A ladder of bounds on the lowest ¹Σ⁺ and ³Σ⁺ levels of two electrons on charges 5/4 and 1/2 at R = 1 bohr

Two electrons move in the continuum around fixed point charges: X(1) and X(2) are a distance R apart, where R = 1. In atomic units Ĥ = h₁ + h₂ + 1/r₁₂, with h = −∇²/2 − (5/4)/r_X(1) − (1/2)/r_X(2). Energies omit the Coulomb energy among the centres, (5/8)/1 = 0.625. The point group is C∞v, of whose rotations about the z axis only multiples of 45° are used to sort the states. In each of the sectors ¹Σ⁺ (totally symmetric) and ³Σ⁺, the levels are E₀ ≤ E₁ ≤ …, with each multiplet counted once. Enclose E₀.

Bounds are rounded outwards (lower ones and ρ down, upper ones up). Percentage gaps come from the printed numbers.

The simplest bound unites the centres. With the hydrogen-like g_A = −∇²/2 − 1.75/r_A, h = (5/7)g_X(1) + (2/7)g_X(2), so dropping the repulsion and filling each g's shells gives at least −3.0625 for singlets (1s²) and −1.9140625 for triplets (1s 2s). The states of h below −0.081 are counted by the eigenvalues above 1 of its Birman–Schwinger kernel. Expanding that in 1300 Sturmians, with a bound on the rest, shows that eigenvalue number 31 is at most 0.885, so there are only 30: 10×σ + 6×π + 3×δ + φ. Gaussian orbitals |i⟩ approximate those, and 5×σ + 3×π + δ more allow for correlation. Bounds on their residuals prove h ≥ Σ eᵢ|i⟩⟨i| − 0.081(1 − P), where P projects on all 43. These are the main ones used below, with their radius about the centre of charge, their mean inverse distance from each kind of centre (which shows where they sit) and their e:

orbital | √⟨r²⟩ | ⟨1/r_X(1)⟩ | ⟨1/r_X(2)⟩ | e
1σ | 1.21 | 1.35 | 0.98 | −1.2296
2σ | 2.92 | 0.49 | 0.53 | −0.4121
3σ | 4.12 | 0.38 | 0.33 | −0.3415
4σ | 7.3 | 0.21 | 0.22 | −0.1782
5σ | 6.4 | 0.20 | 0.20 | −0.1716
6σ | 8.9 | 0.18 | 0.16 | −0.1576

¹Σ⁺ has 15·16/2 (σ⊗σ) + 9·10/2 (π⊗π) + 4·5/2 (δ⊗δ) + 1·2/2 (φ⊗φ) = 176 configurations. ³Σ⁺ has 15·14/2 (σ⊗σ) + 9·8/2 (π⊗π) + 4·3/2 (δ⊗δ) = 147 configurations. Without repulsion a configuration has its bare energy, the sum of its e. A state with an electron outside P is only known to lie above −1.2296 − 0.081 = −1.3106, a ceiling on every bound from these orbitals. Bazley's projection restores part of the repulsion: by Cauchy–Schwarz, 1/r₁₂ is at least the operator that is (Q r₁₂ Q)⁻¹ on a set Q of configurations and 0 elsewhere, so that replacement lowers every level.

Alone in Q, a configuration is lifted by 1/⟨r₁₂⟩, which is less than its true ⟨1/r₁₂⟩, while the others stay at their bare energies. The lowest few are:

sector | configuration | bare | ⟨r₁₂⟩ | bare + 1/⟨r₁₂⟩ | ⟨1/r₁₂⟩
¹Σ⁺ | (1σ)² | −1.2296 − 1.2296 = −2.4592 | 1.533 | −1.81 | 0.877
¹Σ⁺ | 1σ 2σ | −1.2296 − 0.4121 = −1.6417 | 2.727 | −1.27 | 0.505
¹Σ⁺ | 1σ 3σ | −1.2296 − 0.3415 = −1.5711 | 3.939 | −1.32 | 0.358
¹Σ⁺ | 1σ 4σ | −1.2296 − 0.1782 = −1.4078 | 6.912 | −1.26 | 0.209
¹Σ⁺ | 1σ 5σ | −1.2296 − 0.1716 = −1.4012 | 6.040 | −1.24 | 0.198
³Σ⁺ | 1σ 2σ | −1.2296 − 0.4121 = −1.6417 | 3.048 | −1.31 | 0.394
³Σ⁺ | 1σ 3σ | −1.2296 − 0.3415 = −1.5711 | 4.008 | −1.32 | 0.292
³Σ⁺ | 1σ 4σ | −1.2296 − 0.1782 = −1.4078 | 6.956 | −1.26 | 0.185
³Σ⁺ | 1σ 5σ | −1.2296 − 0.1716 = −1.4012 | 6.043 | −1.24 | 0.196
³Σ⁺ | 1σ 6σ | −1.2296 − 0.1576 = −1.3872 | 8.381 | −1.27 | 0.151

With Q made of all configurations of the lowest orbitals (17 s in all), each sector's first two levels are bounded as follows:

orbitals | size of Q in ¹Σ⁺ | E₀ ≥ | E₁ ≥ | size of Q in ³Σ⁺ | E₀ ≥ | E₁ ≥
1 | 1 | −1.8071 | −1.6417 | 0 | −1.6417 | −1.5711
2 | 3 | −1.8041 | −1.5711 | 1 | −1.5711 | −1.4078
4 | 4 | −1.8017 | −1.5711 | 1 | −1.5711 | −1.4078
5 | 7 | −1.7930 | −1.4078 | 3 | −1.4078 | −1.4012
7 | 16 | −1.7920 | −1.3872 | 10 | −1.3872 | −1.3307
13 | 22 | −1.7911 | −1.3872 | 13 | −1.3872 | −1.3302
17 | 52 | −1.7886 | −1.3200 | 39 | −1.3335 | −1.3200
30 | 83 | −1.7873 | −1.3167 | 63 | −1.3333 | −1.3185
36 | 117 | −1.7746 | −1.3156 | 93 | −1.3316 | −1.3172
43 | 176 | −1.7301 | −1.3108 | 147 | −1.3291 | −1.3140

For a normalized ψ of K symmetrized correlated Gaussians, λ = ⟨Ĥ⟩ is an upper bound and r = (Ĥ − λ)ψ is the residual. If λ < ρ ≤ E₁, then (Ĥ − E₀)(Ĥ − ρ) ≥ 0, which gives Temple's E₀ ≥ λ − ‖r‖²/(ρ − λ). Even with half its kinetic energy, h is certified to stay above −2.1. So with T the electrons' kinetic energy and any s > 0, Ĥ + c ≥ (T + s)/2 for c = 4.2 + s/2. Dividing the product by Ĥ + c discounts the residual's short wavelengths, and gives the weighted bound E₀ ≥ λ − μ(ρ + c)/(ρ − λ) for a certified μ ≥ 2⟨r|(T + s)⁻¹|r⟩. Both norms are rounded up far enough to cover the rounding of λ.

¹Σ⁺ has ρ = −1.311, s = 1 and c = 4.7:

K | λ | ‖r‖² | μ | Temple's bound | weighted bound | seconds
4 | −1.685 | 0.893 | 0.0456 | −4.08 | −2.099 | 0.1
8 | −1.703 | 0.629 | 0.0122 | −3.31 | −1.809 | 0.4
16 | −1.7075 | 0.285 | 0.00182 | −2.427 | −1.7231 | 0.8
32 | −1.70824 | 0.113 | 0.000264 | −1.993 | −1.71050 | 1.5
64 | −1.708342 | 0.0503 | 1.89×10⁻⁵ | −1.835 | −1.708504 | 3.6
128 | −1.7083490 | 0.0153 | 1.46×10⁻⁶ | −1.7469 | −1.7083615 | 9.6
256 | −1.70834952 | 0.0101 | 2.01×10⁻⁷ | −1.7338 | −1.70835124 | 33

In the last row ρ − λ = 0.39734952, so the weighted bound subtracts 2.01×10⁻⁷·3.389/0.39734952 ≤ 0.00000172.

³Σ⁺ has ρ = −1.314, s = 1 and c = 4.7:

K | λ | ‖r‖² | μ | Temple's bound | weighted bound | seconds
4 | −1.3193 | 0.580 | 0.0150 | −110.8 | −10.9024 | 0.2
8 | −1.3249 | 0.256 | 0.00317 | −24.9 | −2.3097 | 0.3
16 | −1.3274 | 0.232 | 0.00155 | −18.7 | −1.7191 | 0.6
32 | −1.32815 | 0.0967 | 0.000348 | −8.17 | −1.41143 | 1.4
64 | −1.32828 | 0.0473 | 3.22×10⁻⁵ | −4.65 | −1.33592 | 3.5
128 | −1.328293 | 0.0204 | 3.18×10⁻⁶ | −2.76 | −1.329047 | 9.3
256 | −1.328294 | 0.0126 | 5.03×10⁻⁷ | −2.210 | −1.328414 | 31

In the last row ρ − λ = 0.014294, so the weighted bound subtracts 5.03×10⁻⁷·3.386/0.014294 ≤ 0.000120.

Here are the lower bounds together. In brackets is each one's gap to the best upper bound, relative to the ionization energy (the ion's ground energy, from a separate trial function, less this level's upper bound: −1.229 + 1.708 = 0.479 for ¹Σ⁺, −1.229 + 1.328 = 0.099 for ³Σ⁺).

method | ¹Σ⁺ | ³Σ⁺
united centres | −3.063 (283%) | −1.915 (593%)
bare | −2.4592 (157%) | −1.6417 (317%)
Bazley, one configuration | −1.8071 (21%) | −1.5711 (245%)
Bazley, 43 orbitals | −1.7301 (4.5%) | −1.3291 (0.81%)
Temple | −1.7338 (5.3%) | −2.210 (891%)
weighted | −1.70835124 (0.00036%) | −1.328414 (0.12%)
E₀ ∈ | [−1.70835124, −1.70834952] | [−1.328414, −1.328294]

³Σ⁺ − ¹Σ⁺ is in [0.37993552, 0.38005724], and the first row whose bound on ³Σ⁺ proves that order is "bare". Adding 0.625 for the centres puts ³Σ⁺ above −0.704, at least 0.202 above separated centres with one 1s electron on a charge 5/4 and one 1s electron on a charge 1/2 (−25/32 − 1/8 = −0.90625). The lowest triplet is ³Σ⁺, as the same methods give at least −1.3106 in every other sector. The last trial functions have these means, which are not bounds (Σ runs over the electrons, and equivalent centres are averaged):

state | kinetic energy | r₁₂ | 1/r₁₂ | Σ1/r_X(1) | Σ1/r_X(2)
¹Σ⁺ | 1.324 | 2.08 | 0.630 | 2.231 | 1.749
³Σ⁺ | 1.058 | 5.85 | 0.205 | 1.590 | 1.208